Consistent marginals for the spin-1 XXZ bond-alternating chain with single-ion anisotropy and a field along z

Each cell n ∈ ℤ has spins aₙ and bₙ of length 1 (ħ = 1), and

H = Σₙ [aˣₙbˣₙ + aʸₙbʸₙ + 1.5 aᶻₙbᶻₙ + 0.5 (bˣₙaˣₙ₊₁ + bʸₙaʸₙ₊₁) + 0.75 bᶻₙaᶻₙ₊₁ − 0.25 [(aᶻₙ)² + (bᶻₙ)²] − 3 (aᶻₙ + bᶻₙ)].

Bound the ground-state energy per cell, e, by requiring a cluster's density matrix to look translation invariant.

Gaps and percentages come from the printed, rounded numbers, unless stated otherwise.

On the consecutive sites a₁, b₁, a₂, b₂ (written a₁…b₂), sharing each term equally among its copies gives

K = (1/2) (aˣ₁bˣ₁ + aʸ₁bʸ₁ + aˣ₂bˣ₂ + aʸ₂bʸ₂ + bˣ₁aˣ₂ + bʸ₁aʸ₂) + (3/4) (aᶻ₁bᶻ₁ + aᶻ₂bᶻ₂ + bᶻ₁aᶻ₂) − (1/8) [(aᶻ₁)² + (aᶻ₂)² + (bᶻ₁)² + (bᶻ₂)²] − (3/2) (aᶻ₁ + aᶻ₂ + bᶻ₁ + bᶻ₂),

whose translates add up to H. The lowest sectors of K begin at −4.857 for total Sᶻ = 2 (10 states), −4.800 for 3 (4) and −4.25 for 4 (1). So e ≥ −4.857 (bounds are verified and rounded outwards). Averaged over translations, the true state has the same reduced density matrix (marginal) on a₁b₁ and a₂b₂, and minimizing ⟨K⟩ under that condition raises the bound to −4.5. To see what matters, each row below requires one more operator to have the same mean on all its copies in the cluster. Each was picked for its gain and simplicity, from up to 13 tried at that step.

operator | copies' means in the previous optimal density matrix | e ≥ | part of the full gain so far
aᶻₙ | 0.90, 0.10 | −4.717 | 39%
aᶻₙbᶻₙ | −0.56, 0.68 | −4.5 | 100%

The multipliers of these conditions add terms that cancel between translates. Rounded, they give the certificate

K′ = 0.5 (aˣ₁bˣ₁ + aʸ₁bʸ₁) + 0.5 (aˣ₂bˣ₂ + aʸ₂bʸ₂) + 0.125 aᶻ₁bᶻ₁ + 1.375 aᶻ₂bᶻ₂ + 0.5 (bˣ₁aˣ₂ + bʸ₁aʸ₂) + 0.75 bᶻ₁aᶻ₂ − 0.125 (aᶻ₁)² − 0.125 (aᶻ₂)² − 0.125 (bᶻ₁)² − 0.125 (bᶻ₂)² − 0.25 aᶻ₁ − 2.75 aᶻ₂ − 1.5 bᶻ₁ − 1.5 bᶻ₂.

On |1, 1, 1, 0⟩, |1, 1, 0, 1⟩, |1, 0, 1, 1⟩, |0, 1, 1, 1⟩ the matrix is [[−4, 0.5, 0, 0], [0.5, −3.5, 0.5, 0], [0, 0.5, −3.5, 0.5], [0, 0, 0.5, −4]]. The lowest sectors of K′ begin at −4.391 for total Sᶻ = 1, −4.498 for 2 and −4.5 for 3. So e ≥ −4.5.

On a₁…a₃, equal shares give −4.819, and equal marginals on a₁b₁a₂ and a₂b₂a₃ give −4.465.

operator | copies' means in the previous optimal density matrix | e ≥ | part of the full gain so far | lost if only this row is dropped (from unrounded values)
aᶻₙ | 0.81, −0.37, 0.99 | −4.478 | 96% | 54%
(aᶻₙ)² | 0.611, 0.683, 0.629 | −4.472 | 98% | 0.8%
bˣₙaˣₙ₊₁ + bʸₙaʸₙ₊₁ | −0.52, −0.62 | −4.470 | 99% | 0.6%

Rounded, the multipliers of these conditions give

K″ = 0.5 (aˣ₁bˣ₁ + aʸ₁bʸ₁) + 0.5 (aˣ₂bˣ₂ + aʸ₂bʸ₂) + 0.75 aᶻ₁bᶻ₁ + 0.75 aᶻ₂bᶻ₂ + 0.25 (bˣ₁aˣ₂ + bʸ₁aʸ₂) + 0.25 (bˣ₂aˣ₃ + bʸ₂aʸ₃) + 0.375 bᶻ₁aᶻ₂ + 0.375 bᶻ₂aᶻ₃ − 0.25 (aᶻ₁)² − 0.125 (bᶻ₁)² − 0.125 (bᶻ₂)² − aᶻ₁ − 1.5 aᶻ₂ − 0.5 aᶻ₃ − 1.5 bᶻ₁ − 1.5 bᶻ₂.

On |1, 1, 1, 1, 0⟩, |1, 1, 1, 0, 1⟩, |1, 1, 0, 1, 1⟩, |1, 0, 1, 1, 1⟩, |0, 1, 1, 1, 1⟩ the matrix is [[−4.125, 0.25, 0, 0, 0], [0.25, −3.75, 0.5, 0, 0], [0, 0.5, −3.875, 0.25, 0], [0, 0, 0.25, −3.75, 0.5], [0, 0, 0, 0.5, −3.75]]. The lowest sectors of K″ begin at −4.303 for total Sᶻ = 2, −4.473 for 3 and −4.483 for 4. So e ≥ −4.483. The last row's −4.470 uses the multipliers before rounding, and the full −4.465 uses all the conditions, in separate certificates.

Matrix-product states of bond dimension χ give e ≤ −4.424 (χ = 2), −4.432 (χ = 4) and −4.433 (χ = 8 to 32). The best product state found has −4.322, so the correlation energy is about 0.111. The table's three lower bounds impose no condition, equal means for the terms of H, and equal marginals. The gap from the third to −4.433 is given relative to the correlation energy.

best cluster tried of each length | states | no condition | terms of H | marginals | gap | time
a₁b₁a₂ | 27 | −4.834 | −4.590 | −4.590 | 141% | 0.06 s
a₁…b₂ | 81 | −4.857 | −4.5 | −4.5 | 60% | 0.07 s
a₁…a₃ | 243 | −4.819 | −4.465 | −4.465 | 29% | 0.2 s
a₁…b₃ | 729 | −4.619 | −4.459 | −4.459 | 23% | 1 s

Hence −4.459 ≤ e ≤ −4.433. The lower bound comes from the marginals on a₁…b₃, by a separate certificate that is not printed. On a₁…b₃, operators outside H add nothing to the digits of −4.459.

uncertified mean | optimum on 4 spins | on 6 | trial state
aˣₙbˣₙ + aʸₙbʸₙ | −0.500 | −0.612 | −0.537
aᶻₙbᶻₙ | 0.500 | 0.365 | 0.441
bˣₙaˣₙ₊₁ + bʸₙaʸₙ₊₁ | −0.500 | −0.559 | −0.481
bᶻₙaᶻₙ₊₁ | 0.500 | 0.387 | 0.459
(aᶻₙ)² | 0.750 | 0.695 | 0.731
(bᶻₙ)² | 0.750 | 0.695 | 0.731
aᶻₙ | 0.750 | 0.676 | 0.716
bᶻₙ | 0.750 | 0.676 | 0.716

The optimum has entropy under 0.01 bits on a₁…b₂ but 1.00 on a₁b₁, a drop that no translation-invariant state can have. On a₁…b₃ the drop is 0.92 bits.

With coefficient g on O = aᶻₙ + bᶻₙ, equal marginals within a₁…b₃ and freshly optimized trial states with χ ≤ 16 give:

g | e ≥ | e ≤ | product state | gap | ⟨O⟩ at the optimum | in the trial state
−0.75 | −3.134 | −3.113 | −2.750 | 5.8% | 0.000 | 0.000
−1.5 | −3.143 | −3.123 | −2.750 | 5.4% | 0.294 | 0.239
−3 | −4.459 | −4.433 | −4.322 | 23% | 1.352 | 1.432
−4.5 | −7.250001 | −7.249999 | −7.250000 | too little correlation energy | 2.000 | 2.000
−6 | −10.250001 | −10.249999 | −10.250000 | too little correlation energy | 2.000 | 2.000